Blume–Emery–Griffiths model on the hcp lattice, with J₁, J₁′, J₂, J₃, K₁ and D

The infinite hcp lattice consists of the integer points (x, y, z) with x − y ≡ 0 mod 3 for even z and x − y ≡ 1 mod 3 for odd z, with metric R² = x² + xy + y² + 2z². Each site has a spin S = 0 or ±1, and H = Σ J SᵢSⱼ + Σ K Sᵢ²Sⱼ² + Σ D Sᵢ², counting each pair once, with couplings labelled by symmetry class.

class | R² | example | pairs per site
1 | 3 | (0,0,0) to (1,1,0), Δz = 0 | 3
1′ | 3 | (0,0,0) to (1,0,1), Δz = ±1 | 3
2 | 6 | (0,0,0) to (0,2,1) | 3
3 | 8 | (0,0,0) to (0,0,2) | 1

Bound the ground-state energy per site, E₀, for (J₁, J₁′, J₂, J₃, K₁, D) = (4, 3, 1, −4, −4, 9), (8, −6, −5, −4, 4, 2) and (6, 1, 1, −1, 3, 3).

With spatial averages Q = ⟨S²⟩, C = ⟨SᵢSⱼ⟩ and X = ⟨Sᵢ²Sⱼ²⟩, the energy per site is E = 3J₁C₁ + 3J₁′C₁′ + 3J₂C₂ + J₃C₃ + 3K₁X₁ + DQ. An inequality that holds in every state of a small cluster can be averaged over all the cluster's symmetry images. That makes it a linear constraint on these moments in any configuration, periodic or not. Below, a, b, c, … are the values on a cluster's sites, in order, and brackets give the classes of their pairs. Each step adds a constraint that the last optimum violates, and minimizes E again. The steps were picked from a wider search, with the final certificate known.

For (4, 3, 1, −4, −4, 9), E = 9Q + 12C₁ + 9C₁′ + 3C₂ − 4C₃ − 12X₁. Term by term, E ≥ −40 at the moments (Q, C₁, C₁′, C₂, C₃, X₁) = (0, −1, −1, −1, 1, 1).
On the pair a (0,0,0), b (0,0,2) [in class 3], the integer N = a−b has ⟨N⟩ = 0 and ⟨N²⟩ = 2Q − 2C₃, so N(N−1) ≥ 0 gives L₁ = Q − C₃ ≥ 0. It was −1 at the last optimum; now linear programming gives E ≥ −36 at (0, −1, −1, −1, 0, 1).
On (0,0,0), (1,1,0) [in class 1], a² + b² − 2a²b² ≥ 0 in all 3² states, so L₂ = Q − X₁ ≥ 0. It was −1; now E ≥ −31 at (1, −1, −1, −1, 1, 1).
On the equilateral triangle a (0,0,0), b (1,1,0), c (1,0,1) [ab in class 1; ac, bc in 1′], a² + b² + ab + ac + bc − a²b² ≥ 0 in all 3³ states, so L₃ = 2Q + C₁ + 2C₁′ − X₁ ≥ 0. It was −2; now E ≥ −22 at (1, −1, 0, −1, 1, 1).
On (0,0,0), (1,1,0), (−1,2,0) [all pairs in class 1], 2a² + 2b² + 2c² + 3ab + 3ac + 3bc − a²b² − a²c² − b²c² ≥ 0 in all 3³ states, so L₄ = 2Q + 3C₁ − X₁ ≥ 0. It was −2; now E ≥ −17 at (1, −1/3, −1/3, −1, 1, 1).
On (0,0,0), (1,1,0), (0,2,1) [ab in 1; bc in 1′; ac in 2], a² + b² + ab + ac + bc − a²b² ≥ 0 in all 3³ states, so L₅ = 2Q + C₁ + C₁′ + C₂ − X₁ ≥ 0. It was −2/3; now E ≥ −15 at (1, −1/3, −1/3, −1/3, 1, 1).
On a (0,0,0), b (1,1,0), c (−1,2,0), d (1,0,1), e (0,2,1), add these lines, whose means follow the arrows:
  a² + c² + d² + e² → 4Q
  ab + ac + bc + de → 4C₁
  ad + bd + be + ce → 4C₁′
  ae + cd → 2C₂
  −(a²c² + d²e²) → −2X₁
Over 3⁵ states the least sum is 0, so L₆ = 2Q + 2C₁ + 2C₁′ + C₂ − X₁ ≥ 0. It was −2/3; now E ≥ −13 at (1, −1/3, −1/3, 1/3, 1, 1).
The certificate is E + 13 = (3/2)L₃ + (3/2)L₄ + 3L₆ + 3(1 − Q) + 4(1 − C₃) + 6(1 − X₁), in which no term is negative. From above, a search of periodic cells suggests S = −1 where y + 2z ≡ 0, 1 mod 4; otherwise S = +1 (8-site cell). Per cell SᵢSⱼ sums to −8 over 24, −8 over 24, 8 over 24 and 8 over 8 pairs, which matches the optimum, so E₀ = −13.
Relative to the ordering energy (a uniformly random configuration’s energy minus this one’s), 2/3 + 13 = 41/3, the gap went 198%, 168%, 132%, 66%, 29%, 15%, 0, and dropping one constraint reopens it to 7.3% (L₃), 22% (L₄) or 15% (L₆). For general couplings the multipliers are (3J₁′ − 6J₂)/2 on L₃, (2J₁ − J₁′ − 2J₂)/2 on L₄, 3J₂ on L₆, 2J₁ + 2J₁′ − 2J₂ − D on (1 − Q), −J₃ on (1 − C₃) and J₂ − J₁ − J₁′ − 3K₁ on (1 − X₁). Varying J₂ alone, the proof holds for 0 ≤ J₂ ≤ 3/2. Below 0 the structure is beaten by S = −1 where x + y ≡ 0 mod 2; otherwise S = +1 (4-site cell), with moments (1, −1/3, −1/3, 1, 1, 1). Above 3/2 it is beaten by S = −1 where x + y + z ≡ 0 mod 2; otherwise S = +1 (4-site cell), with moments (1, −1/3, 1/3, −1, 1, 1).

For (8, −6, −5, −4, 4, 2), E = 2Q + 24C₁ − 18C₁′ − 15C₂ − 4C₃ + 12X₁. With L₁ to L₆, E ≥ −51 at (1, −2/3, 1, 1, 1, 0).
On the sites of L₂, ab + a²b² ≥ 0 in all 3² states, so L₇ = C₁ + X₁ ≥ 0. It was −2/3; now E ≥ −41 at (1, −1/2, 1, 1, 1, 1/2).
On the sites of L₅, (a+b−2c)(a+b−2c−1) ≥ 0 gives L₈ = 3Q + C₁ − 2C₁′ − 2C₂ ≥ 0. It was −3/2; now E ≥ −119/4 at (1, −1/2, 1, 1/4, 1, 1/2).
On the sites of L₃, (a+b−2c)(a+b−2c−1) ≥ 0 gives L₉ = 3Q + C₁ − 4C₁′ ≥ 0. It was −3/2; now E ≥ −229/8 at (1, −1/2, 5/8, 5/8, 1, 1/2).
On the regular octahedron a (0,0,0), b (1,1,0), c (−1,2,0), d (1,0,1), e (−1,1,1), f (0,2,1) [ab, ac, bc, de, df, ef in 1; ad, ae, bd, bf, ce, cf in 1′; af, be, cd in 2], N = d+e+f−a−b−c has ⟨N⟩ = 0 and ⟨N²⟩ = 6Q + 12C₁ − 12C₁′ − 6C₂, so N(N−1) ≥ 0 gives L₁₀ = Q + 2C₁ − 2C₁′ − C₂ ≥ 0. It was −15/8; now E ≥ −17 at (1, 0, 0, 1, 1, 0).
On the sites of L₂, −a² − b² + a²b² ≥ −1 in all 3² states, so L₁₁ = 1 − 2Q + X₁ ≥ 0. It was −1; now E ≥ −23/2 at (1/2, 0, −1/4, 1, 1/2, 0).
On (0,0,0), (0,2,1) [in class 2], (a−b)(a−b−1) ≥ 0 gives L₁₂ = Q − C₂ ≥ 0. It was −1/2; now E ≥ −28/3 at (2/3, −1/3, −1/3, 2/3, 2/3, 1/3).
On a (2,−1,0), b (0,0,0), c (3,0,0), d (1,1,0), e (−1,2,0), f (1,0,1), add:
  2f² − (c² + e²) − 4(a² + b² + d²) → −12Q
  2(ab + ad + bd) → 6C₁
  2(af + bf + df) → 6C₁′
  −2(cf + ef) → −4C₂
  2(a²b² + a²c² + a²d² + b²d² + b²e²) + c²d² + d²e² → 12X₁
Over 3⁶ states the least sum is −8, so L₁₃ = 4 − 6Q + 3C₁ + 3C₁′ − 2C₂ + 6X₁ ≥ 0. It was −4/3; now E ≥ −17/2 at (1/2, 0, 0, 1/2, 1/2, 0).
On the sites of L₁₃, add:
  2f² − (c² + e²) − 4(a² + b² + d²) → −12Q
  −2(cf + ef) → −4C₂
  2(a²b² + a²c² + a²d² + b²d² + b²e²) + c²d² + d²e² → 12X₁
Over 3⁶ states the least sum is −6, so L₁₄ = 3 − 6Q − 2C₂ + 6X₁ ≥ 0. It was −1; now E ≥ −31/4 at (3/4, −1/6, −1/6, 3/4, 3/4, 1/2).
The certificate is E + 31/4 = 4L₁ + (21/2)L₁₀ + (3/2)L₁₁ + L₁₂ + L₁₃ + (3/4)L₁₄. Take S = −1 at (0,0,0), (0,2,1); S = 0 at (3,0,0), (1,0,1); otherwise S = +1, with periods (0,0,2), (2,2,0), (−2,4,0) (8-site cell). Per cell SᵢSⱼ sums to −4 over 24, −4 over 24, 18 over 24 and 6 over 8 pairs, which matches the optimum, so E₀ = −31/4.
Relative to the ordering energy, 20/3 + 31/4 = 173/12, the gap went 300%, 231%, 153%, 145%, 64%, 26%, 11%, 5.2%, 0, and dropping one constraint reopens it to 12% (L₁), 85% (L₁₀), 1.7% (L₁₁), 1.2% (L₁₂), 6.9% (L₁₃) or 5.2% (L₁₄). The simpler choice of S = −1 where x + y ≡ 0 mod 2; otherwise S = +1 (4-site cell) has moments (1, −1/3, −1/3, 1, 1, 1), so the certificate's nonzero term is L₁₄ = 1, and it lies (3/4)·1 = 3/4 above the lower bound.

For (6, 1, 1, −1, 3, 3), E = 3Q + 18C₁ + 3C₁′ + 3C₂ − C₃ + 9X₁. With L₁ to L₁₄, E ≥ −11/3 at (2/3, −1/3, 1/3, −1, 2/3, 1/3).
On the regular octahedron a (0,0,0), b (1,1,0), c (−1,2,0), d (1,0,1), e (−1,1,1), f (0,2,1), add:
  a² + b² + c² + d² + e² + f² → 6Q
  2(ab + ac + bc + de + df + ef) → 12C₁
  2(ad + ae + bd + bf + ce + cf) → 12C₁′
  2(af + be + cd) → 6C₂
Over 3⁶ states the least sum is 0, so L₁₅ = Q + 2C₁ + 2C₁′ + C₂ ≥ 0. It was −1/3; now E ≥ −35/12 at (2/3, −1/3, 5/12, −5/6, 2/3, 1/3).
On the regular tetrahedron a (2,−1,0), b (0,0,0), c (1,1,0), d (1,0,1) [ab, ac, bc in 1; ad, bd, cd in 1′], a² + b² + c² + 2ab + 2ac − ad + 2bc − bd − cd ≥ 0 in all 3⁴ states, so L₁₆ = Q + 2C₁ − C₁′ ≥ 0. It was −5/12; now E ≥ −17/9 at (5/9, −1/9, 1/3, −1, 5/9, 1/9).
On the sites of L₄, −a² − b² − c² + a²b² + a²c² + b²c² ≥ −1 in all 3³ states, so L₁₇ = 1 − 3Q + 3X₁ ≥ 0. It was −1/3; now E ≥ −5/3 at (2/3, −1/3, 0, 0, 2/3, 1/3).
The certificate is E + 5/3 = L₁ + 6L₇ + L₁₁ + 3L₁₅ + 3L₁₆ + (2/3)L₁₇. Take S = −1 where x + y ≡ 0 mod 3; S = +1 for 2; otherwise S = 0 (6-site cell). Per cell SᵢSⱼ sums to −6 over 18, 0 over 18, 0 over 18 and 4 over 6 pairs, which matches the optimum, so E₀ = −5/3.
Relative to the ordering energy, 6 + 5/3 = 23/3, the gap went 26%, 16%, 2.9%, 0, and dropping one constraint reopens it to 4.3% (L₁), 8.7% (L₇), 13% (L₁₅), 16% (L₁₆) or 2.9% (L₁₇). Dropping just L₁₁ costs nothing. For general couplings the multipliers are −J₃ on L₁, 3J₁ + 6J₁′ − 18J₂ on L₇, 3J₁ + 3J₁′ − 9J₂ − J₃ − 3K₁ − D on L₁₁, 3J₂ on L₁₅, 6J₂ − 3J₁′ on L₁₆ and (27J₂ + J₃ + 6K₁ + D − 6J₁ − 9J₁′)/3 on L₁₇. Varying D alone, the proof holds for 1 ≤ D ≤ 4. Above 4 the structure is beaten by S = −1 at (0,0,0), (2,1,1); S = +1 at (0,3,0), (0,2,1); otherwise S = 0, with periods (0,0,2), (2,2,0), (−2,4,0) (8-site cell), with moments (1/2, −1/6, 1/6, −1/2, 1/2, 1/6).

The searches whose results were kept took 0.5 s.